Orientation of HXeCl in 40 kV/cm and 10 GW/cm²

Treat HXeCl as a rigid linear rotor with B = 2.554 GHz. A static field of 40 kV/cm acts on its dipole of 5.73 D, and a nonresonant laser of 10 GW/cm², polarized along that field, acts on its polarizability anisotropy of 10 Å³ (B3LYP/def2-TZVPPD). The coupling is 0.5034 GHz per D·kV/cm and 0.3163 GHz per Å³·GW/cm². In units of B, rounded, with constants dropped and nuclear spin ignored,

H = J² − 45.2 cos θ − 12.4 cos²θ,

where θ is the angle between axis and field. The angular momentum J has projection M = 1 on the field. Bound the lowest energy E in this sector, and its ⟨cos θ⟩. All claims are about this model, not about experiment.

Bounds, including derived ones and the tabulated min U and max U, are rounded outwards (lower ones down, upper ones up). Slacks come from the printed numbers.

Put c = cos θ and write the state's θ dependence as (1 − c²)^(1/2)f(c). Then H takes f to −(1 − c²)f″ + 4cf′ + (2 − 45.2c − 12.4c²)f. Dropping the derivatives gives E ≥ −55.60, from c = 1. The field-free state f = 1 has ⟨c⟩ = 0 and ⟨c²⟩ = 0.2, so E ≤ −0.48.

For f = exp(∫W dc) the local energy is

U = 2 − 45.2c − 12.4c² + 4cW − (1 − c²)(W′ + W²),

and Barta's inequalities put E between its least and greatest values on [−1, 1]. The least is concave in W, so finding a good polynomial W is a convex problem.

W = 5.2 gives U = −25.04 − 24.4c + 14.64c², with minimum −35.207 at c = 0.83.

W = 5.8254 − 0.6754c gives U ≈ −31.25989 − 14.02945c + 17.70212c² − 7.86895c³ + 0.45617c⁴, with minima −34.9999 at c = 0.75 and −35.0000 at c = 1.

W = 6.09832 − 1.2679c + 0.32677c² gives U ≈ −33.921607 − 5.99614c + 12.85694c² − 12.674876c³ + 5.486288c⁴ − 0.828623c⁵ + 0.106779c⁶, with minima −34.97701 at c = 0.61 and −34.97701 at c = 0.89.

In the table, Ritz's upper bound uses a polynomial f of one degree more than W. Degree 25 gives E ≤ −34.97491520, which is 34.5 below the field-free state's energy. Slack is the distance from min U up to that bound, relative to 34.5. The moments are those of the dual optimum, an uncertified distribution on the lowest points of U.

degree of W | min U | slack | max U | Ritz | ⟨c⟩ | ⟨c²⟩ | time
0 | −35.21 | 0.68% | 14 | −20 | 0.826 | 0.683 | 30 ms
1 | −35.000 | 0.073% | 9 | −29.2 | 0.823 | 0.691 | 50 ms
2 | −34.9771 | 0.0063% | 5 | −33.0 | 0.823 | 0.692 | 80 ms
3 | −34.97526 | 0.0010% | 1 | −34.49 | 0.823 | 0.692 | 100 ms
5 | −34.9749251 | 2.9×10⁻⁵% | −5 | −34.962 | 0.823 | 0.692 | 300 ms

The state of degree 25 has ⟨c⟩ = 0.823 and ⟨c²⟩ = 0.692. Altogether −34.9749251 ≤ E ≤ −34.97491520, or about −89.33 GHz for HXeCl. Barta's lower bound is closer than Ritz's upper one in every row. The constant W = 45.2/4 would make U flat, and the bound exact, if the cos²θ coupling were W² ≈ 128 in place of 12.4.

E is concave in the coupling x = 45.2 of cos θ, with slope −⟨cos θ⟩. Lower bounds on either side (each from its own W), with the Ritz bound at x (rounded up), therefore enclose the slope. W of degree 0 gives E ≥ −27.02 at x = 35.2 and E ≥ −43.54 at 55.2, so (−27.02 + 34.97)/10 ≤ ⟨cos θ⟩ ≤ (−34.97 + 43.54)/10, or 0.795 ≤ ⟨cos θ⟩ ≤ 0.857. W of degree 1 gives E ≥ −32.54 at x = 42.2 and E ≥ −37.476 at 48.2, so (−32.54 + 34.974)/3 ≤ ⟨cos θ⟩ ≤ (−34.974 + 37.476)/3, or 0.811 ≤ ⟨cos θ⟩ ≤ 0.834. W of degree 5 gives E ≥ −34.892663 at x = 45.1 and E ≥ −35.057203 at 45.3, so (−34.892663 + 34.974915)/0.1 ≤ ⟨cos θ⟩ ≤ (−34.974915 + 35.057203)/0.1, or 0.82252 ≤ ⟨cos θ⟩ ≤ 0.82288. The mean dipole of HXeCl along the field is between 4.7130 and 4.7152 D.

Gaps and ratios use the printed bounds unless stated. Intermediate decimals and uncertified values are each rounded from full precision. The final lower bound is the table's at degree 5.